Rabi model with a Stark term: which of two sectors lies lower

A doublet (σz = ±1, σ₊ = σ₋† = |↑⟩⟨↓|) couples to an untruncated oscillator a. In units of a's quantum,
H = a†a + 2.5σz + 0.25σz a†a + 0.4(a + a†)(σ₊ + σ₋).
E₁ is the lowest energy among the states that H connects to |0,↓⟩ (no quanta), and E₂ the same for |0,↑⟩. Enclose E₂ − E₁.

Bounds are rounded outwards (lower ones down, upper ones up), and pivots are rounded down. Gaps come from the printed numbers.

First sector. aσ₊ annihilates |0,↓⟩, and a†σ₊ and a†σ₋ alternately generate |0,↓⟩, |1,↑⟩, |2,↓⟩, |3,↑⟩, |4,↓⟩, …. In this chain d(n) = ⟨n|H|n⟩ and β(n) = ⟨n−1|H|n⟩², counting sites from 0.
|2j,↓⟩: d(2j) = 2j − 2.5 − 0.25(2j) = 1.5j − 2.5, β(2j) = 0.16(2j).
|2j+1,↑⟩: d(2j+1) = (2j+1) + 2.5 + 0.25(2j+1) = 2.5j + 3.75, β(2j+1) = 0.16(2j+1).
Thus d = −2.5, 3.75, −1, 6.25, 0.5, 8.75, 2, 11.25, … and β = 0, 0.16, 0.32, 0.48, 0.64, 0.8, 0.96, 1.12, ….

Second sector. aσ₋ annihilates |0,↑⟩, and a†σ₋ and a†σ₊ alternately generate |0,↑⟩, |1,↓⟩, |2,↑⟩, |3,↓⟩, |4,↑⟩, ….
|2j,↑⟩: d(2j) = 2j + 2.5 + 0.25(2j) = 2.5j + 2.5, β(2j) = 0.16(2j).
|2j+1,↓⟩: d(2j+1) = (2j+1) − 2.5 − 0.25(2j+1) = 1.5j − 1.75, β(2j+1) = 0.16(2j+1).
Thus d = 2.5, −1.75, 5, −0.25, 7.5, 1.25, 10, 2.75, … and β = 0, 0.16, 0.32, 0.48, 0.64, 0.8, 0.96, 1.12, ….

In the first sector, ψ = (50, −3, 1) has Σψ² = 2510 and Σdψ² = −6250 + 33.75 − 1 = −6217.25, and the links subtract 2(150√0.16 + 3√0.32) ≥ 123.3, so ⟨H⟩ ≤ (−6217.25 − 123.3)/2510 ≤ −2.526. For any weight q > 0, a link can lower the energy by at most qψ(n)² + (β/q)ψ(n−1)², by a completed square. So H ≥ diag R, with R(n) = d(n) − q(n) − β(n+1)/q(n+1) and q(0) = 0. In the second sector, q(2j) = 2j and q(2j+1) = 0.4(2j+1) give
R(2j) = 2.5j + 2.5 − 2j − 0.4 = 0.5j + 2.1,
R(2j+1) = 1.5j − 1.75 − 0.4(2j+1) − 0.16 = 0.7j − 2.31.
Beyond site 3, R(n) ≥ R(5) = −0.91 ≥ x = −1.837, so there the pivots of H − x, eliminated inwards by p(n) = d(n) − x − β(n+1)/p(n+1), are at least q(n). From q(4) = 4, rounding down:
p(3): 1.587 − 0.64/4 → 1.427
p(2): 6.837 − 0.48/1.427 → 6.5
p(1): 0.087 − 0.32/6.5 → 0.037
p(0): 4.337 − 0.16/0.037 → 0.012
All are positive, so E₂ ≥ −1.837 > −2.526 ≥ E₁.

Conversely, for E₂, ψ = (2, −20, 2, −1) has Σψ² = 409 and Σdψ² = 10 − 700 + 20 − 0.25 = −670.25, and the links subtract 2(40√0.16 + 40√0.32 + 2√0.48) ≥ 80.02, so ⟨H⟩ ≤ (−670.25 − 80.02)/409 ≤ −1.834. For E₁, q(2j) = 0.625(2j) and q(2j+1) = 0.625(2j+1) give
R(2j) = 1.5j − 2.5 − 0.625(2j) − 0.256 = 0.25j − 2.756,
R(2j+1) = 2.5j + 3.75 − 0.625(2j+1) − 0.256 = 1.25j + 2.869.
Beyond site 3, R(n) ≥ R(4) = −2.256 ≥ x = −2.528, and from q(4) = 2.5:
p(3): 8.778 − 0.64/2.5 → 8.522
p(2): 1.528 − 0.48/8.522 → 1.471
p(1): 6.278 − 0.32/1.471 → 6.06
p(0): 0.028 − 0.16/6.06 → 0.001
Hence 0.689 ≤ E₂ − E₁ ≤ −1.834 + 2.528 = 0.694.

With more digits, and the two gaps' sum relative to the splitting of about 0.690:
last site kept | E₁ | E₂ | both gaps/splitting | decided | time
1 | [−2.5266, −2.5254] | [−1.95, −1.78] | 0.25 | yes | 6 ms
2 | [−2.52656, −2.52637] | [−1.8367, −1.8337] | 0.0046 | yes | 7 ms
3 | [−2.5264082, −2.5264071] | [−1.83614, −1.83588] | 3.8e-4 | yes | 5 ms
4 | [−2.526408061, −2.526407978] | [−1.8359876, −1.8359828] | 7.1e-6 | yes | 6 ms
So 0.6904203 ≤ E₂ − E₁ ≤ 0.6904253 from the last row, against 0.75 without the coupling. The last row's upper states have ⟨a†a⟩ ≈ 0.00563 and ⟨σz⟩ ≈ −0.991, against ⟨a†a⟩ ≈ 1.00 and ⟨σz⟩ ≈ −0.968 (uncertified).

With the couplings scaled by λ:
λ | E₂ − E₁
0.25 | [0.746, 0.747]
0.5 | [0.735, 0.736]
0.75 | [0.716, 0.717]
1 | [0.690, 0.691]
1.25 | [0.656, 0.657]
1.5 | [0.615, 0.616]
2 | [0.510, 0.511]